Ground state of 6 particles with the Yukawa repulsion exp(−r)/r on a spherical cap

6 identical classical particles lie on the part z ≥ 1/2 of the sphere ρ² + z² = 1 (ρ is the distance from the z axis). Each of the 15 pairs adds v = exp(−r)/r, with r the straight-line distance. Enclose the lowest energy E₀ over all configurations.

Bounds are rounded outwards (lower ones down, upper ones up). Gaps come from the printed bounds.

The tangent in r² at r = 1.34 gives v ≥ 0.42403 − 0.12733r² (rounded outwards). All points lie in a ball of squared radius 0.75, so Σ_pairs r² ≤ 27, and E₀ ≥ 2.92. A regular 6-gon at ρ = 0.86 has the distances 0.86, 1.49, 1.72. Unrounded, they give v = 0.49205, 0.15137, 0.10411, so E₀ ≤ 4.1729.

The best of 600 numerical descents (point group D6h), with its particles grouped by place on the meridian, and with distances and energies from the unrounded positions:
particles | ρ | z | azimuths φ (°) | nearest r | Σv within
6 | 0.866 | 0.5 | 0 60 120 180 240 300 | 0.866 | 4.11310
The total, verified and rounded up, gives E₀ ≤ 4.11310.

Let K(x, x′) = Σ_m K_m(s, s′) cos m(φ − φ′), s being the place on the meridian. If each K_m is a positive semidefinite form in a few functions of s, then Σ_ij K, with i = j included, is a sum of squares. Subtracting it and sharing the one-body terms among the pairs gives E₀ ≥ 15 min [v − 2K(x, x′) + W(x) + W(x′)] with W = −K(x, x)/5. With functions adapted to the trial configuration above, a semidefinite program picks K at sampled positions, and the minimum is then bounded rigorously on small cells that cover all positions. Its dual, the relaxed optimum, is a pair distribution that no configuration need have. The table gives its (uncertified) particle count and mean z. Gaps are relative to 6a|v′(a)| = 5.44, with a = 0.866 the median nearest distance.
functions for m = 0, 1, … | relaxed optimum | lower bound | gap | seconds
3 1 | 6 at 0.5 | 2.92 | 22% | 4.2
3 1 1 1 | 6 at 0.5 | 4.0148 | 1.8% | 4.4
4 3 2 1 1 1 | 6 at 0.5 | 4.11285 | 0.0046% | 4.5

A harmonic costs nothing on a thin ring where its own sum vanishes. On the trial's largest row, the unrounded angles give Σ_ij cos m(φ − φ′) = 0 for m = 1 to 5. Most of the best kernel's gap of 0.00025 is lost in passing from sampled positions to whole cells.

In all, 4.11285 ≤ E₀ ≤ 4.11310, a gap of 0.0046% against the tangent's 22%.